Sharing the kinetic energy among the terms of the potential −10/r − 2/√r + √r in two dimensions

In the continuum in two dimensions, H = −∇² + V(r) (ħ = 1, mass ½), with V(r) = −10/r − 2/√r + √r. Bound the lowest level E for |m| = 1, |m| = 2 and |m| = 4 by splitting H into three one-term problems. Errors, in brackets, are relative to the kinetic energy.

Bounds are rounded outwards (lower ones down, upper ones up), and the scaled levels ε are rounded down. Errors come from the printed numbers.

Give each term a share x of T = −∇². The lowest level of a sum is at least the sum of the lowest levels, which by scaling are 100ε/x for −10/r, 2^(4/3) ε/x^(1/3) for −2/√r and x^(1/5) ε for √r. Each ε is the level for coefficients of unit size. It depends on λ, where the centrifugal term is (λ² − ¼)/r². For −1/r, ε = −1/(1 + 2λ)². Validated node counts bound ε from below in the other cases. The best shares make ⟨T⟩ equal in the pieces' own ground states. Next, λ²/r² can have its own shares y, so that a piece's kinetic part is proportional to x(−d²/dr² − 1/(4r²)) + yλ²/r², and its own λ is λ√(y/x). The best y make the pieces agree on ⟨1/r²⟩ too. Moments are uncertified, as is a piece's slack, which is its energy in the true state minus its lowest level. Errors are measured from the middle of the true level's interval.

For |m| = 1, λ = 1, and the true level has −13.29219 < E < −13.29218, ⟨T⟩ ≈ 12.9 and ⟨1/r²⟩ ≈ 8.53. With ε = −1/9, −0.34284 and 2.08626, equal shares give −33.33 − 1.25 + 1.67, or E ≥ −33.0 (153%), and ⟨T⟩ ≈ 100, 1.25 and 1.00. Shares 0.9285, 0.0578 and 0.0137 give −11.9667 − 2.2344 + 0.8845, or E ≥ −13.317 (0.19%), with ⟨T⟩ ≈ 12.9, 12.9 and 12.9, and ⟨1/r²⟩ ≈ 8.59, 7.94 and 7.14. With both kinds of share:
term | x | y | own λ | ε | level | ⟨1/r²⟩ | share of slack
−10/r | 0.903 | 0.94151 | 1.0211 | −0.10805 | −11.96567 | 8.53 | 8%
−2/√r | 0.074 | 0.0493 | 0.81622 | −0.37142 | −2.22926 | 8.54 | 24%
√r | 0.023 | 0.00919 | 0.63211 | 1.90504 | 0.89588 | 8.53 | 68%
This sums to E ≥ −13.2991 (0.054%), so y removes 72% of the error. The radial function r exp(−½r/b) has ⟨H⟩ ≈ 0.25/b² − 3.3333333/b − 1.107784/√b + 1.93862√b. At b = 0.139 that is 12.93929 − 23.98082 − 2.97131 + 0.72277, so E ≤ −13.2900 (0.017%).

For |m| = 2, λ = 2, and the true level has −4.66623 < E < −4.66622, ⟨T⟩ ≈ 5.39 and ⟨1/r²⟩ ≈ 1.07. With ε = −0.04, −0.248875 and 2.48857, equal shares give −12.000 − 0.904 + 1.998, or E ≥ −10.91 (116%), and ⟨T⟩ ≈ 36.0, 0.904 and 1.20. Shares 0.8617, 0.0874 and 0.0509 give −4.6420 − 1.4131 + 1.3718, or E ≥ −4.684 (0.33%), with ⟨T⟩ ≈ 5.39, 5.39 and 5.39, and ⟨1/r²⟩ ≈ 1.08, 1.03 and 0.962. With both kinds of share:
term | x | y | own λ | ε | level | ⟨1/r²⟩
−10/r | 0.796 | 0.8787 | 2.1013 | −0.0369446 | −4.64128 | 1.07
−2/√r | 0.11 | 0.0811 | 1.7173 | −0.268563 | −1.41239 | 1.07
√r | 0.094 | 0.0402 | 1.3079 | 2.2218 | 1.38462 | 1.07
This sums to E ≥ −4.6691 (0.053%), so y removes 84% of the error. The radial function r² exp(−½(r/b)^1.1) has ⟨H⟩ ≈ 0.4061155/b² − 2.54701/b − 0.986504/√b + 2.11352√b. At b = 0.275 that is 5.37012 − 9.26185 − 1.88119 + 1.10834, so E ≤ −4.6645 (0.032%).

For |m| = 4, λ = 4, and the true level has −0.432349 < E < −0.432348, ⟨T⟩ ≈ 2.48 and ⟨1/r²⟩ ≈ 0.135. With ε = −1/81, −0.170467 and 3.08742, equal shares give −3.704 − 0.620 + 2.478, or E ≥ −1.85 (57%), and ⟨T⟩ ≈ 11.1, 0.620 and 1.49. Shares 0.706, 0.118 and 0.176 give −1.7487 − 0.8758 + 2.1812, or E ≥ −0.444 (0.47%), with ⟨T⟩ ≈ 2.48, 2.47 and 2.48, and ⟨1/r²⟩ ≈ 0.138, 0.134 and 0.129. With both kinds of share:
term | x | y | own λ | ε | level | ⟨1/r²⟩
−10/r | 0.56 | 0.726 | 4.5544 | −0.00978578 | −1.747461 | 0.136
−2/√r | 0.13 | 0.116 | 3.7785 | −0.176148 | −0.876200 | 0.135
√r | 0.31 | 0.158 | 2.8557 | 2.76863 | 2.190470 | 0.135
This sums to E ≥ −0.43320 (0.034%), so y removes 93% of the error. The radial function r⁴ exp(−½(r/b)^1.1) has ⟨H⟩ ≈ 0.4481506/b² − 1.4869384/b − 0.761494/√b + 2.690305√b. At b = 0.425 that is 2.481111 − 3.498679 − 1.168078 + 1.753864, so E ≤ −0.43178 (0.023%).